Bazley's bounds for two particles on a 3-sphere, with Rydberg-dressed repulsion

Two spin-½ fermions on the surface of a 3-sphere in ℝ⁴ have H = −½(∇₁² + ∇₂²) + V, with V = 3/(1 + r⁶) along the chord r, for unit radius. E is the lowest level of symmetry ¹P°, whose states are functions of r times z₁ + z₂.

Bounds are rounded outwards (lower ones down, upper ones up). Gaps come from the printed numbers.

Write the state as f(r) times the free state with orbital momenta 0 and 1. On f, H = 3/2 + K + V, and means ⟨…⟩ have the weight r²(4 − r²)^(3/2) on [0, 2]. Here Krᵏ = ¼k(k + 6) rᵏ − k(k + 1) rᵏ⁻², so Kr² = −6 + 4r². ⟨Krᵏ⟩ = 0 gives ⟨r²⟩ = 3/2, ⟨r⁴⟩ = 3, ⟨r⁶⟩ = 7, ⟨r⁸⟩ = 18 and ⟨r¹⁰⟩ = 99/2.

K has eigenfunctions f₀ = 1 and f₁ = 1 − (2/3)r², at 0 and 4, and ⟨f₁²⟩ = ⟨1 − (4/3)r² + (4/9)r⁴⟩ = 1 − 2 + 4/3 = 1/3. If P projects on the first n, Schwarz's inequality gives Bazley's V ≥ P(PV⁻¹P)⁻¹P. K plus this smaller operator is an n × n matrix with all other levels untouched, so its levels are lower bounds. V⁻¹ = (1 + r⁶)/3 needs
⟨f₀|1 + r⁶|f₀⟩ = ⟨1 + r⁶⟩ = 1 + 7 = 8
⟨f₀|1 + r⁶|f₁⟩ = ⟨1 − (2/3)r² + r⁶ − (2/3)r⁸⟩ = 1 − 1 + 7 − 12 = −5
⟨f₁|1 + r⁶|f₁⟩ = ⟨1 − (4/3)r² + (4/9)r⁴ + r⁶ − (4/3)r⁸ + (4/9)r¹⁰⟩ = 16/3.
Normalized, V⁻¹ ≈ [[2.667, −2.887], [−2.887, 5.333]], which is inverted before rounding.
n = 1 gives the level 3/8 ≈ 0.375 < 4, so E − 3/2 ≥ 0.375.
For n = 2, inverting and adding K gives [[0.9057, 0.4902], [0.4902, 4.4528]], with lowest eigenvalue 2.67925 − √(1.77355² + 0.4902²) ≈ 0.839 < 10, so E − 3/2 ≥ 0.839.

Rayleigh–Ritz in the same functions gives upper bounds. Here are the bounds on E − 3/2, with gaps relative to V's shift of this level, about 0.958.
n | lower | upper | gap
1 | 0.375 | 1.154 | 81%
2 | 0.839 | 0.963 | 13%
4 | 0.948 | 0.959 | 1.1%
8 | 0.95780 | 0.95798 | 0.019%
16 | 0.957969957 | 0.957969983 | 2.7×10⁻⁶%
32 | 0.95796998230 | 0.95796998231 | 1.0×10⁻⁹%
Altogether 2.45796998230 ≤ E ≤ 2.45796998231.